Three-index inequalities that P, Q and G leave violated

Example 1: dichlorine monoxide with its Cl1–O–Cl3 angle at 180°, in 6-31G

Dichlorine monoxide (Cl₂O, SMILES ClOCl, with its heavy atoms numbered from the left), with its Cl1–O–Cl3 angle set to 180°. Its nuclei are fixed at these points, in Å:
Cl1 0 −1.691 0
O 0 0 0
Cl3 0 1.691 0
We keep 20 electrons in 24 localized RHF/6-31G orbitals, and freeze 22 core electrons. Filled in Hartree–Fock: 1 = s(Cl1), 2 = px(Cl1), 3 = pz(Cl1), 4 = σ(Cl1–O–Cl3), 5 = s(O), 6 = px(O), 7 = pz(O), 8 = s(Cl3), 9 = px(Cl3), 10 = pz(Cl3). Empty: 11 = σ*(Cl1–O), 12 = σ*(O–Cl3). Outer (empty, and beyond the valence shells): 13–16 = s, px, py, pz on Cl1; 17–20 = s, px, py, pz on O; 21–24 = s, px, py, pz on Cl3.

H is the Hamiltonian in these orbitals, defined by its integrals rounded to doubles, and E₀ is its lowest singlet energy, in this finite basis and not the continuum. Energies are in millihartree, measured from the Hartree–Fock energy, rounded to −993.51213 hartree. Hartree–Fock means the solution that our iterations reach, which need not be the lowest. Bounds are proved, rounding errors included, and other numbers are only computed. The bounds are rounded outwards, and the windows between them come from the printed numbers. A solve can stop short of its optimum, usually by under 0.1 millihartree, so two solves of the same program can differ slightly.

A lower bound L comes from a semidefinite program that writes H − L as a sum of squares, plus terms that vanish at this electron number and spin. The P, Q and G conditions supply the squares O†O in which O is a sum of terms a_p a_q (P), of terms a†_p a†_q (Q), or of terms a†_p a_q and a constant (G). The T2′ condition supplies (C + u)†(C + u) + (C + v)(C + v)†, whose three-body parts cancel. Here C is a sum of cubic terms a†_p a_q a_r, and u and v are sums of single annihilators. The T1 condition supplies C†C + CC† with C a sum of terms a_p a_q a_r. For a singlet, T1 and T2′ each split by the spin of C, into a doublet and a quartet part. The quartet part of T2′ has no u or v, so it is plain T2. The dual program minimizes the energy over one- and two-electron density matrices that give the vanishing terms a zero mean and no allowed square a negative one. No real state need have these relaxed density matrices. A square's mean is a quadratic form in its coefficients, so each condition says that this form's matrix has no negative eigenvalue. To write it, we normal-order the terms with respect to Hartree–Fock, and count distinct products of spin-orbital operators as orthonormal.

An upper bound comes from a trial state, for which we try two or more choices of orbitals and starting point, suggested by a rough solve with the whole T2′ doublet, and keep the most promising. Apart from the bound, we compute the state's second-order perturbation correction, from a random sample of its terms if there are too many to sum.

A selected-CI trial state of about 1 million determinants in localized orbitals gives E₀ ≤ −219.9, and second-order perturbation theory would lower its energy by 0.75. P, Q and G give E₀ ≥ −316.1, so the window between the bounds is 96.2 wide.

We show by hand that no state has the relaxed density matrices of P, Q and G. Any C that is cubic in creators and annihilators has {C†, C} = C†C + CC† ≥ 0, and this anticommutator is at most a two-electron operator. To find short C that violate it, we take the terms that weigh most in the lowest eigenvectors of the T1 and T2 matrices, up to 900 for each spin and symmetry, and run a beam search over sums of up to four of them. Here are a few, picked for both violation and variety, with their coefficients rounded to integers. Spin orbitals are written as an orbital's number and a spin, n is a†a, and means are in thousandths. Everything is real, so ⟨{B†, A}⟩ = ⟨{A†, B}⟩.

Inequality 1 is of type T1, on 4 = σ(Cl1–O–Cl3), 11 = σ*(Cl1–O) and 12 = σ*(O–Cl3).
Let C = a12↑ a11↑ a4↑.
{C†, C} = 1 − n4↑ − n11↑ − n12↑ + n4↑ n11↑ + n4↑ n12↑ + n11↑ n12↑
operator | trial state | relaxed
n4↑ | 970.6 | 965.2
n11↑ | 48.9 | 259.6
n12↑ | 48.9 | 259.6
n4↑ n11↑ | 34.6 | 231.0
n4↑ n12↑ | 34.6 | 231.0
n11↑ n12↑ | 2.8 | 9.1
At the relaxed density matrices:
⟨{C†, C}⟩ = 1000 − 965.2 − 259.6 − 259.6 + 231.0 + 231.0 + 9.1 = −13.3
That is negative, where the trial state gives 3.6. Imposing T1 on this triple of orbitals, with every choice of spins, raises the lower bound by 0.73.

Inequality 2 is of type T1, on 4 = σ(Cl1–O–Cl3), 11 = σ*(Cl1–O) and 12 = σ*(O–Cl3).
Let A = a11↑ a4↑ a12↓ and B = a12↑ a4↑ a11↓.
{A†, A} = 1 − n4↑ − n11↑ − n12↓ + n4↑ n11↑ + n4↑ n12↓ + n11↑ n12↓
{B†, B} = 1 − n4↑ − n12↑ − n11↓ + n4↑ n12↑ + n4↑ n11↓ + n11↓ n12↑
{A†, B} = a†11↑ a†12↓ a11↓ a12↑
operator | trial state | relaxed
n4↑ | 970.6 | 965.2
n11↑ | 48.9 | 259.6
n12↓ | 48.9 | 259.6
n4↑ n11↑ | 34.6 | 231.0
n4↑ n12↓ | 39.3 | 236.5
n11↑ n12↓ | 13.8 | 90.9
a†11↑ a†12↓ a11↓ a12↑ | 11.0 | 81.9
n12↑ | 48.9 | 259.6
n11↓ | 48.9 | 259.6
n4↑ n12↑ | 34.6 | 231.0
n4↑ n11↓ | 39.3 | 236.5
n11↓ n12↑ | 13.8 | 90.9
At the relaxed density matrices:
⟨{A†, A}⟩ = 1000 − 965.2 − 259.6 − 259.6 + 231.0 + 236.5 + 90.9 = 74.0
⟨{B†, B}⟩ = 1000 − 965.2 − 259.6 − 259.6 + 231.0 + 236.5 + 90.9 = 74.0
⟨{A†, B}⟩ = 81.9
Take C = A − B. Then ⟨{C†, C}⟩ = 74.0 + 74.0 − 2·81.9 = −15.8.
That is negative, where the trial state gives 16.6. Imposing T1 on these triples of orbitals, with every choice of spins, raises the lower bound by 0.73.

Inequality 3 is of type T1, on 2 = px(Cl1), 6 = px(O), 9 = px(Cl3) and 18 = outer px(O).
Let A = a18↑ a6↑ a2↑ and B = a18↑ a9↑ a6↑.
{A†, A} = 1 − n2↑ − n6↑ − n18↑ + n2↑ n6↑ + n2↑ n18↑ + n6↑ n18↑
{B†, B} = 1 − n6↑ − n9↑ − n18↑ + n6↑ n9↑ + n6↑ n18↑ + n9↑ n18↑
{A†, B} = a†2↑ a9↑ − n6↑ a†2↑ a9↑ − n18↑ a†2↑ a9↑
operator | trial state | relaxed
n2↑ | 986.3 | 934.9
n6↑ | 978.9 | 854.7
n18↑ | 9.0 | 11.5
n2↑ n6↑ | 965.4 | 791.3
n2↑ n18↑ | 8.7 | 3.8
n6↑ n18↑ | 0.9 | 0.5
a†2↑ a9↑ | −6.6 | −43.2
n6↑ a†2↑ a9↑ | −6.5 | −43.7
n18↑ a†2↑ a9↑ | −0.2 | −1.2
n9↑ | 986.3 | 934.9
n6↑ n9↑ | 965.4 | 791.3
n9↑ n18↑ | 8.7 | 3.8
At the relaxed density matrices:
⟨{A†, A}⟩ = 1000 − 934.9 − 854.7 − 11.5 + 791.3 + 3.8 + 0.5 = −5.5
⟨{B†, B}⟩ = 1000 − 854.7 − 934.9 − 11.5 + 791.3 + 0.5 + 3.8 = −5.5
⟨{A†, B}⟩ = −43.2 + 43.7 + 1.2 = 1.7
Take C = A − B. Then ⟨{C†, C}⟩ = −5.5 − 5.5 − 2·1.7 = −14.4.
That is negative, where the trial state gives 1.4. Imposing T1 on these triples of orbitals, with every choice of spins, raises the lower bound by 0.48.

Inequality 4 is of type T1, on 3 = pz(Cl1), 7 = pz(O), 16 = outer pz(Cl1) and 20 = outer pz(O).
Let A = a20↑ a7↑ a3↑ and B = a16↑ a7↑ a3↑.
{A†, A} = 1 − n3↑ − n7↑ − n20↑ + n3↑ n7↑ + n3↑ n20↑ + n7↑ n20↑
{B†, B} = 1 − n3↑ − n7↑ − n16↑ + n3↑ n7↑ + n3↑ n16↑ + n7↑ n16↑
{A†, B} = −a†20↑ a16↑ + n3↑ a†20↑ a16↑ + n7↑ a†20↑ a16↑
operator | trial state | relaxed
n3↑ | 986.3 | 934.9
n7↑ | 978.9 | 854.7
n20↑ | 9.0 | 11.5
n3↑ n7↑ | 965.4 | 791.3
n3↑ n20↑ | 8.7 | 3.8
n7↑ n20↑ | 0.9 | 0.5
a†20↑ a16↑ | 1.0 | 1.9
n3↑ a†20↑ a16↑ | 0.7 | 0.2
n7↑ a†20↑ a16↑ | 0.3 | 0.1
n16↑ | 4.9 | 8.6
n3↑ n16↑ | 0.5 | 0.3
n7↑ n16↑ | 4.7 | 2.1
At the relaxed density matrices:
⟨{A†, A}⟩ = 1000 − 934.9 − 854.7 − 11.5 + 791.3 + 3.8 + 0.5 = −5.5
⟨{B†, B}⟩ = 1000 − 934.9 − 854.7 − 8.6 + 791.3 + 0.3 + 2.1 = −4.5
⟨{A†, B}⟩ = −1.9 + 0.2 + 0.1 = −1.6
Take C = A + B. Then ⟨{C†, C}⟩ = −5.5 − 4.5 − 2·1.6 = −13.2.
That is negative, where the trial state gives 1.3. Imposing T1 on these triples of orbitals, with every choice of spins, raises the lower bound by 0.30.

Inequality 5 is of type T1, on 4 = σ(Cl1–O–Cl3), 5 = s(O), 11 = σ*(Cl1–O), 12 = σ*(O–Cl3) and 17 = outer s(O).
Let A = a12↑ a11↑ a4↓ and B = a17↑ a11↑ a5↓.
{A†, A} = 1 − n11↑ − n12↑ − n4↓ + n11↑ n12↑ + n4↓ n11↑ + n4↓ n12↑
{B†, B} = 1 − n11↑ − n17↑ − n5↓ + n11↑ n17↑ + n5↓ n11↑ + n5↓ n17↑
{A†, B} = a†12↑ a†4↓ a5↓ a17↑
operator | trial state | relaxed
n11↑ | 48.9 | 259.6
n12↑ | 48.9 | 259.6
n4↓ | 970.6 | 965.2
n11↑ n12↑ | 2.8 | 9.1
n4↓ n11↑ | 39.3 | 236.5
n4↓ n12↑ | 39.3 | 236.5
a†12↑ a†4↓ a5↓ a17↑ | −0.3 | −1.2
n17↑ | 3.3 | 9.8
n5↓ | 989.7 | 987.2
n11↑ n17↑ | 0.2 | 2.2
n5↓ n11↑ | 46.2 | 250.7
n5↓ n17↑ | 2.7 | 6.0
At the relaxed density matrices:
⟨{A†, A}⟩ = 1000 − 259.6 − 259.6 − 965.2 + 9.1 + 236.5 + 236.5 = −2.3
⟨{B†, B}⟩ = 1000 − 259.6 − 9.8 − 987.2 + 2.2 + 250.7 + 6.0 = 2.3
⟨{A†, B}⟩ = −1.2
Take C = 2A + B. Then ⟨{C†, C}⟩ = −4·2.3 + 2.3 − 4·1.2 = −11.7.
That is negative, where the trial state gives 58.0. Imposing T1 on these triples of orbitals, with every choice of spins, raises the lower bound by 0.83.

Inequality 6 is of type T2, on 5 = s(O), 6 = px(O), 7 = pz(O) and 9 = px(Cl3).
Let A = a†9↓ a7↑ a6↑, B = a†5↓ a7↑ a5↑ and D = a†6↓ a7↑ a6↑.
{A†, A} = n9↓ + n6↑ n7↑ − n6↑ n9↓ − n7↑ n9↓
{B†, B} = n5↓ + n5↑ n7↑ − n5↑ n5↓ − n5↓ n7↑
{D†, D} = n6↓ + n6↑ n7↑ − n6↑ n6↓ − n6↓ n7↑
{A†, B} = −a†6↑ a†5↓ a9↓ a5↑
{A†, D} = a†6↓ a9↓ − n6↑ a†6↓ a9↓ − n7↑ a†6↓ a9↓
{B†, D} = −a†5↑ a†6↓ a5↓ a6↑
operator | trial state | relaxed
n9↓ | 986.26 | 934.91
n6↑ n7↑ | 958.87 | 710.67
n6↑ n9↓ | 969.06 | 805.25
n7↑ n9↓ | 965.38 | 805.87
a†6↑ a†5↓ a9↓ a5↑ | −0.08 | −0.49
a†6↓ a9↓ | 10.04 | 75.19
n6↑ a†6↓ a9↓ | 6.26 | 68.60
n7↑ a†6↓ a9↓ | 9.86 | 74.66
n5↓ | 989.68 | 987.21
n5↑ n7↑ | 969.05 | 844.85
n5↑ n5↓ | 981.32 | 981.61
n5↓ n7↑ | 970.18 | 849.48
a†5↑ a†6↓ a5↓ a6↑ | 1.13 | 4.63
n6↓ | 978.90 | 854.68
n6↑ n6↓ | 965.29 | 720.43
n6↓ n7↑ | 959.54 | 712.01
At the relaxed density matrices:
⟨{A†, A}⟩ = 934.91 + 710.67 − 805.25 − 805.87 = 34.46
⟨{B†, B}⟩ = 987.21 + 844.85 − 981.61 − 849.48 = 0.97
⟨{D†, D}⟩ = 854.68 + 710.67 − 720.43 − 712.01 = 132.91
⟨{A†, B}⟩ = 0.49
⟨{A†, D}⟩ = 75.19 − 68.60 − 74.66 = −68.07
⟨{B†, D}⟩ = −4.63
Take C = 2A + 2B + D. Then ⟨{C†, C}⟩ = 4·34.46 + 4·0.97 + 132.91 + 8·0.49 − 4·68.07 − 4·4.63 = −12.25.
That is negative, where the trial state gives 56.42. Imposing T2′ on these triples of orbitals, with every choice of spins and any u and v, raises the lower bound by 0.02.

Inequality 7 is of type T1, on 3 = pz(Cl1), 7 = pz(O), 10 = pz(Cl3), 20 = outer pz(O) and 24 = outer pz(Cl3).
Let A = a20↑ a10↑ a7↑, B = a24↑ a10↑ a7↑, D = a20↑ a7↑ a3↑ and F = a24↑ a10↑ a3↑.
{A†, A} = 1 − n7↑ − n10↑ − n20↑ + n7↑ n10↑ + n7↑ n20↑ + n10↑ n20↑
{B†, B} = 1 − n7↑ − n10↑ − n24↑ + n7↑ n10↑ + n7↑ n24↑ + n10↑ n24↑
{D†, D} = 1 − n3↑ − n7↑ − n20↑ + n3↑ n7↑ + n3↑ n20↑ + n7↑ n20↑
{F†, F} = 1 − n3↑ − n10↑ − n24↑ + n3↑ n10↑ + n3↑ n24↑ + n10↑ n24↑
{A†, B} = −a†20↑ a24↑ + n7↑ a†20↑ a24↑ + n10↑ a†20↑ a24↑
{A†, D} = a†10↑ a3↑ − n7↑ a†10↑ a3↑ − n20↑ a†10↑ a3↑
{A†, F} = a†7↑ a†20↑ a24↑ a3↑
{B†, D} = −a†10↑ a†24↑ a20↑ a3↑
{B†, F} = −a†7↑ a3↑ + n10↑ a†7↑ a3↑ + n24↑ a†7↑ a3↑
{D†, F} = a†7↑ a†20↑ a24↑ a10↑
operator | trial state | relaxed
n7↑ | 978.9 | 854.7
n10↑ | 986.3 | 934.9
n20↑ | 9.0 | 11.5
n7↑ n10↑ | 965.4 | 791.3
n7↑ n20↑ | 0.9 | 0.5
n10↑ n20↑ | 8.7 | 3.8
a†20↑ a24↑ | 1.0 | 1.9
n7↑ a†20↑ a24↑ | 0.3 | 0.1
n10↑ a†20↑ a24↑ | 0.7 | 0.2
a†10↑ a3↑ | −6.6 | −43.2
n7↑ a†10↑ a3↑ | −6.5 | −43.7
n20↑ a†10↑ a3↑ | −0.2 | −1.2
a†7↑ a†20↑ a24↑ a3↑ | 0.1 | 0.2
n24↑ | 4.9 | 8.6
n7↑ n24↑ | 4.7 | 2.1
n10↑ n24↑ | 0.5 | 0.3
a†10↑ a†24↑ a20↑ a3↑ | 0.0 | −0.1
a†7↑ a3↑ | 10.0 | 75.2
n10↑ a†7↑ a3↑ | 10.0 | 76.4
n24↑ a†7↑ a3↑ | 0.1 | 1.9
n3↑ | 986.3 | 934.9
n3↑ n7↑ | 965.4 | 791.3
n3↑ n20↑ | 8.7 | 3.8
a†7↑ a†20↑ a24↑ a10↑ | 0.1 | 0.0
n3↑ n10↑ | 972.7 | 875.0
n3↑ n24↑ | 4.8 | 6.3
At the relaxed density matrices:
⟨{A†, A}⟩ = 1000 − 854.7 − 934.9 − 11.5 + 791.3 + 0.5 + 3.8 = −5.5
⟨{B†, B}⟩ = 1000 − 854.7 − 934.9 − 8.6 + 791.3 + 2.1 + 0.3 = −4.5
⟨{D†, D}⟩ = 1000 − 934.9 − 854.7 − 11.5 + 791.3 + 3.8 + 0.5 = −5.5
⟨{F†, F}⟩ = 1000 − 934.9 − 934.9 − 8.6 + 875.0 + 6.3 + 0.3 = 3.2
⟨{A†, B}⟩ = −1.9 + 0.1 + 0.2 = −1.6
⟨{A†, D}⟩ = −43.2 + 43.7 + 1.2 = 1.7
⟨{A†, F}⟩ = 0.2
⟨{B†, D}⟩ = 0.1
⟨{B†, F}⟩ = −75.2 + 76.4 + 1.9 = 3.1
⟨{D†, F}⟩ = 0.0
Take C = 3A + 2B − 2D − F. Then ⟨{C†, C}⟩ = −9·5.5 − 4·4.5 − 4·5.5 + 3.2 − 12·1.6 − 12·1.7 − 6·0.2 − 8·0.1 − 4·3.1 + 4·0.0 = −140.3.
That is negative, where the trial state gives 11.1. Imposing T1 on these triples of orbitals, with every choice of spins, raises the lower bound by 0.64.

Now we try longer operators. For each condition below we find the lowest eigenvector of its whole matrix at the relaxed density matrices of P, Q and G. We rank its cubic terms by their squared coefficient times their diagonal element's height above that eigenvalue. We take the highest, with every choice of spins on the same orbitals, and impose the condition on those alone, with any u and v for T2′. The eigenvalues are those of that smaller matrix, in thousandths. A negative eigenvalue is a violation, and any above −0.05 is shown as 0.

T2′ doublet:
cubic terms | lowest eigenvalue | fifth | E₀ ≥ | gain
12 | 0 | 0 | −316.1 | 0.0
48 | −6.3 | 0 | −315.5 | 0.6
144 | −24.1 | −0.1 | −310.9 | 5.2
450 | −39.0 | −8.7 | −298.7 | 17.4
1398 | −46.2 | −17.0 | −275.0 | 41.1
13824 (all) | −47.8 | −28.7 | −227.9 | 88.2

Example 2: dichlorosilylene, in 6-31G

The definitions and methods carry over from above, with every symbol now referring to this example.

Dichlorosilylene (Cl₂Si, SMILES Cl[Si]Cl, with its heavy atoms numbered from the left). Its nuclei are fixed at these points, in Å:
Cl1 0 −1.584 0.38
Si 0 0 −0.924
Cl3 0 1.584 0.38
We keep 18 electrons in 24 localized RHF/6-31G orbitals, and freeze 30 core electrons. Filled in Hartree–Fock: 1 = s(Cl1), 2 = px(Cl1), 3 = p(Cl1), 4 = σ(Cl1–Si), 5 = s(Si), 6 = σ(Si–Cl3), 7 = s(Cl3), 8 = px(Cl3), 9 = p(Cl3). Empty: 10 = σ*(Cl1–Si), 11 = px(Si), 12 = σ*(Si–Cl3). Outer (empty, and beyond the valence shells): 13–16 = s, px, py, pz on Cl1; 17–20 = s, px, py, pz on Si; 21–24 = s, px, py, pz on Cl3.

Energies are in millihartree, measured from the Hartree–Fock energy, rounded to −1207.85127 hartree.

A selected-CI trial state of about 1 million determinants in localized orbitals gives E₀ ≤ −145.3, and second-order perturbation theory would lower its energy by 0.89. P, Q and G give E₀ ≥ −193.4, so the window between the bounds is 48.1 wide.

Inequality 1 is of type T1, on 8 = px(Cl3), 11 = px(Si) and 22 = outer px(Cl3).
Let C = a22↑ a11↑ a8↑.
{C†, C} = 1 − n8↑ − n11↑ − n22↑ + n8↑ n11↑ + n8↑ n22↑ + n11↑ n22↑
operator | trial state | relaxed
n8↑ | 987.8 | 980.4
n11↑ | 32.7 | 52.0
n22↑ | 4.8 | 6.4
n8↑ n11↑ | 25.7 | 35.2
n8↑ n22↑ | 0.6 | 0.4
n11↑ n22↑ | 0.1 | 1.0
At the relaxed density matrices:
⟨{C†, C}⟩ = 1000 − 980.4 − 52.0 − 6.4 + 35.2 + 0.4 + 1.0 = −2.2
That is negative, where the trial state gives 1.1. Imposing T1 on this triple of orbitals, with every choice of spins, raises the lower bound by 0.04.

Inequality 2 is of type T1, on 2 = px(Cl1), 11 = px(Si), 14 = outer px(Cl1) and 18 = outer px(Si).
Let A = a14↑ a11↑ a2↑ and B = a18↑ a11↑ a2↑.
{A†, A} = 1 − n2↑ − n11↑ − n14↑ + n2↑ n11↑ + n2↑ n14↑ + n11↑ n14↑
{B†, B} = 1 − n2↑ − n11↑ − n18↑ + n2↑ n11↑ + n2↑ n18↑ + n11↑ n18↑
{A†, B} = −a†14↑ a18↑ + n2↑ a†14↑ a18↑ + n11↑ a†14↑ a18↑
operator | trial state | relaxed
n2↑ | 987.8 | 980.4
n11↑ | 32.7 | 52.0
n14↑ | 4.8 | 6.4
n2↑ n11↑ | 25.7 | 35.2
n2↑ n14↑ | 0.6 | 0.4
n11↑ n14↑ | 0.1 | 1.0
a†14↑ a18↑ | 0.7 | 1.0
n2↑ a†14↑ a18↑ | 0.3 | 0.1
n11↑ a†14↑ a18↑ | 0.0 | 0.1
n18↑ | 1.2 | 2.3
n2↑ n18↑ | 1.0 | 1.0
n11↑ n18↑ | 0.0 | 0.2
At the relaxed density matrices:
⟨{A†, A}⟩ = 1000 − 980.4 − 52.0 − 6.4 + 35.2 + 0.4 + 1.0 = −2.2
⟨{B†, B}⟩ = 1000 − 980.4 − 52.0 − 2.3 + 35.2 + 1.0 + 0.2 = 1.7
⟨{A†, B}⟩ = −1.0 + 0.1 + 0.1 = −0.8
Take C = 3A + B. Then ⟨{C†, C}⟩ = −9·2.2 + 1.7 − 6·0.8 = −22.9.
That is negative, where the trial state gives 12.5. Imposing T1 on these triples of orbitals, with every choice of spins, raises the lower bound by 0.04.

Inequality 3 is of type T1, on 8 = px(Cl3), 11 = px(Si) and 22 = outer px(Cl3).
Let A = a22↑ a8↑ a11↓, B = a22↑ a11↑ a8↓ and D = a22↑ a8↑ a22↓.
{A†, A} = 1 − n8↑ − n22↑ − n11↓ + n8↑ n22↑ + n8↑ n11↓ + n11↓ n22↑
{B†, B} = 1 − n11↑ − n22↑ − n8↓ + n11↑ n22↑ + n8↓ n11↑ + n8↓ n22↑
{D†, D} = 1 − n8↑ − n22↑ − n22↓ + n8↑ n22↑ + n8↑ n22↓ + n22↑ n22↓
{A†, B} = a†8↑ a†11↓ a8↓ a11↑
{A†, D} = −a†11↓ a22↓ + n8↑ a†11↓ a22↓ + n22↑ a†11↓ a22↓
{B†, D} = a†11↑ a†8↓ a22↓ a8↑
operator | trial state | relaxed
n8↑ | 987.78 | 980.42
n22↑ | 4.77 | 6.40
n11↓ | 32.69 | 52.04
n8↑ n22↑ | 0.62 | 0.35
n8↑ n11↓ | 30.54 | 43.74
n11↓ n22↑ | 0.71 | 2.91
a†8↑ a†11↓ a8↓ a11↑ | 4.85 | 8.54
a†11↓ a22↓ | 1.96 | 2.18
n8↑ a†11↓ a22↓ | 0.52 | 0.26
n22↑ a†11↓ a22↓ | 0.71 | 1.20
n11↑ | 32.69 | 52.04
n8↓ | 987.78 | 980.42
n11↑ n22↑ | 0.13 | 1.00
n8↓ n11↑ | 30.54 | 43.74
n8↓ n22↑ | 2.96 | 2.57
a†11↑ a†8↓ a22↓ a8↑ | 2.13 | 2.13
n22↓ | 4.77 | 6.40
n8↑ n22↓ | 2.96 | 2.57
n22↑ n22↓ | 1.29 | 2.58
At the relaxed density matrices:
⟨{A†, A}⟩ = 1000 − 980.42 − 6.40 − 52.04 + 0.35 + 43.74 + 2.91 = 8.14
⟨{B†, B}⟩ = 1000 − 52.04 − 6.40 − 980.42 + 1.00 + 43.74 + 2.57 = 8.45
⟨{D†, D}⟩ = 1000 − 980.42 − 6.40 − 6.40 + 0.35 + 2.57 + 2.58 = 12.28
⟨{A†, B}⟩ = 8.54
⟨{A†, D}⟩ = −2.18 + 0.26 + 1.20 = −0.72
⟨{B†, D}⟩ = 2.13
Take C = 3A − 3B + D. Then ⟨{C†, C}⟩ = 9·8.14 + 9·8.45 + 12.28 − 18·8.54 − 6·0.72 − 6·2.13 = −9.23.
That is negative, where the trial state gives 38.27. Imposing T1 on these triples of orbitals, with every choice of spins, raises the lower bound by 0.04.

Inequality 4 is of type T1, on 2 = px(Cl1), 11 = px(Si), 14 = outer px(Cl1) and 18 = outer px(Si).
Let A = a14↑ a2↑ a11↓, B = a14↑ a11↑ a2↓, D = a11↑ a2↑ a14↓ and F = a11↑ a2↑ a18↓.
{A†, A} = 1 − n2↑ − n14↑ − n11↓ + n2↑ n14↑ + n2↑ n11↓ + n11↓ n14↑
{B†, B} = 1 − n11↑ − n14↑ − n2↓ + n11↑ n14↑ + n2↓ n11↑ + n2↓ n14↑
{D†, D} = 1 − n2↑ − n11↑ − n14↓ + n2↑ n11↑ + n2↑ n14↓ + n11↑ n14↓
{F†, F} = 1 − n2↑ − n11↑ − n18↓ + n2↑ n11↑ + n2↑ n18↓ + n11↑ n18↓
{A†, B} = a†2↑ a†11↓ a2↓ a11↑
{A†, D} = a†14↑ a†11↓ a14↓ a11↑
{A†, F} = a†14↑ a†11↓ a18↓ a11↑
{B†, D} = −a†14↑ a†2↓ a14↓ a2↑
{B†, F} = −a†14↑ a†2↓ a18↓ a2↑
{D†, F} = −a†14↓ a18↓ + n2↑ a†14↓ a18↓ + n11↑ a†14↓ a18↓
operator | trial state | relaxed
n2↑ | 987.78 | 980.42
n14↑ | 4.77 | 6.40
n11↓ | 32.69 | 52.04
n2↑ n14↑ | 0.62 | 0.35
n2↑ n11↓ | 30.54 | 43.74
n11↓ n14↑ | 0.71 | 2.91
a†2↑ a†11↓ a2↓ a11↑ | 4.85 | 8.54
a†14↑ a†11↓ a14↓ a11↑ | 0.58 | 1.91
a†14↑ a†11↓ a18↓ a11↑ | 0.24 | 0.42
n11↑ | 32.69 | 52.04
n2↓ | 987.78 | 980.42
n11↑ n14↑ | 0.13 | 1.00
n2↓ n11↑ | 30.54 | 43.74
n2↓ n14↑ | 2.96 | 2.57
a†14↑ a†2↓ a14↓ a2↑ | 2.35 | 2.22
a†14↑ a†2↓ a18↓ a2↑ | 0.25 | 0.25
n14↓ | 4.77 | 6.40
n2↑ n11↑ | 25.69 | 35.20
n2↑ n14↓ | 2.96 | 2.57
n11↑ n14↓ | 0.71 | 2.91
a†14↓ a18↓ | 0.67 | 0.96
n2↑ a†14↓ a18↓ | 0.50 | 0.38
n11↑ a†14↓ a18↓ | 0.26 | 0.52
n18↓ | 1.17 | 2.30
n2↑ n18↓ | 1.10 | 1.26
n11↑ n18↓ | 0.62 | 1.25
At the relaxed density matrices:
⟨{A†, A}⟩ = 1000 − 980.42 − 6.40 − 52.04 + 0.35 + 43.74 + 2.91 = 8.14
⟨{B†, B}⟩ = 1000 − 52.04 − 6.40 − 980.42 + 1.00 + 43.74 + 2.57 = 8.45
⟨{D†, D}⟩ = 1000 − 980.42 − 52.04 − 6.40 + 35.20 + 2.57 + 2.91 = 1.82
⟨{F†, F}⟩ = 1000 − 980.42 − 52.04 − 2.30 + 35.20 + 1.26 + 1.25 = 2.95
⟨{A†, B}⟩ = 8.54
⟨{A†, D}⟩ = 1.91
⟨{A†, F}⟩ = 0.42
⟨{B†, D}⟩ = −2.22
⟨{B†, F}⟩ = −0.25
⟨{D†, F}⟩ = −0.96 + 0.38 + 0.52 = −0.06
Take C = 4A − 4B − 4D − F. Then ⟨{C†, C}⟩ = 16·8.14 + 16·8.45 + 16·1.82 + 2.95 − 32·8.54 − 32·1.91 − 8·0.42 − 32·2.22 − 8·0.25 − 8·0.06 = −113.77.
That is negative, where the trial state gives 59.85. Imposing T1 on these triples of orbitals, with every choice of spins, raises the lower bound by 0.04.

Inequality 5 is of type T2, on 1 = s(Cl1), 2 = px(Cl1), 4 = σ(Cl1–Si), 10 = σ*(Cl1–Si), 13 = outer s(Cl1) and 14 = outer px(Cl1).
Let A = a†1↓ a2↑ a1↑, B = a†13↓ a14↑ a1↑, D = a†4↓ a2↑ a1↑ and F = a†10↓ a14↑ a1↑.
{A†, A} = n1↓ + n1↑ n2↑ − n1↑ n1↓ − n1↓ n2↑
{B†, B} = n13↓ + n1↑ n14↑ − n1↑ n13↓ − n13↓ n14↑
{D†, D} = n4↓ + n1↑ n2↑ − n1↑ n4↓ − n2↑ n4↓
{F†, F} = n10↓ + n1↑ n14↑ − n1↑ n10↓ − n10↓ n14↑
{A†, B} = −a†2↑ a†13↓ a1↓ a14↑
{A†, D} = a†4↓ a1↓ − n1↑ a†4↓ a1↓ − n2↑ a†4↓ a1↓
{A†, F} = −a†2↑ a†10↓ a1↓ a14↑
{B†, D} = −a†14↑ a†4↓ a13↓ a2↑
{B†, F} = a†10↓ a13↓ − n1↑ a†10↓ a13↓ − n14↑ a†10↓ a13↓
{D†, F} = −a†2↑ a†10↓ a4↓ a14↑
operator | trial state | relaxed
n1↓ | 994.04 | 990.95
n1↑ n2↑ | 982.40 | 973.82
n1↑ n1↓ | 989.93 | 987.85
n1↓ n2↑ | 982.91 | 974.64
a†2↑ a†13↓ a1↓ a14↑ | 2.11 | 2.47
a†4↓ a1↓ | 3.82 | 5.75
n1↑ a†4↓ a1↓ | 3.06 | 4.75
n2↑ a†4↓ a1↓ | 3.27 | 5.13
a†2↑ a†10↓ a1↓ a14↑ | 0.44 | 0.35
n13↓ | 3.53 | 6.07
n1↑ n14↑ | 4.32 | 4.21
n1↑ n13↓ | 2.72 | 2.87
n13↓ n14↑ | 0.47 | 2.01
a†14↑ a†4↓ a13↓ a2↑ | 0.19 | 0.44
a†10↓ a13↓ | 1.19 | 1.16
n1↑ a†10↓ a13↓ | 0.95 | 0.52
n14↑ a†10↓ a13↓ | −0.16 | −0.29
n4↓ | 988.58 | 983.54
n1↑ n4↓ | 983.49 | 977.55
n2↑ n4↓ | 978.40 | 968.51
a†2↑ a†10↓ a4↓ a14↑ | −2.98 | −2.90
n10↓ | 17.98 | 25.18
n1↑ n10↓ | 17.00 | 20.53
n10↓ n14↑ | 0.57 | 3.30
At the relaxed density matrices:
⟨{A†, A}⟩ = 990.95 + 973.82 − 987.85 − 974.64 = 2.28
⟨{B†, B}⟩ = 6.07 + 4.21 − 2.87 − 2.01 = 5.40
⟨{D†, D}⟩ = 983.54 + 973.82 − 977.55 − 968.51 = 11.30
⟨{F†, F}⟩ = 25.18 + 4.21 − 20.53 − 3.30 = 5.56
⟨{A†, B}⟩ = −2.47
⟨{A†, D}⟩ = 5.75 − 4.75 − 5.13 = −4.13
⟨{A†, F}⟩ = −0.35
⟨{B†, D}⟩ = −0.44
⟨{B†, F}⟩ = 1.16 − 0.52 + 0.29 = 0.93
⟨{D†, F}⟩ = 2.90
Take C = 4A + 2B + 2D − F. Then ⟨{C†, C}⟩ = 16·2.28 + 4·5.40 + 4·11.30 + 5.56 − 16·2.47 − 16·4.13 + 8·0.35 − 8·0.44 − 4·0.93 − 4·2.90 = −12.80.
That is negative, where the trial state gives 31.89. Imposing T2′ on these triples of orbitals, with every choice of spins and any u and v, raises the lower bound by 0.03.

Now we try longer operators.

T2′ doublet:
cubic terms | lowest eigenvalue | fifth | E₀ ≥ | gain
16 | −7.1 | 0 | −193.3 | 0.1
53 | −15.6 | 0 | −192.2 | 1.2
168 | −23.3 | −0.6 | −190.0 | 3.4
468 | −29.3 | −4.9 | −187.5 | 5.9
1448 | −33.8 | −10.0 | −179.0 | 14.4
4082 | −35.6 | −16.2 | −162.3 | 31.1
13824 (all) | −35.9 | −22.7 | −147.8 | 45.6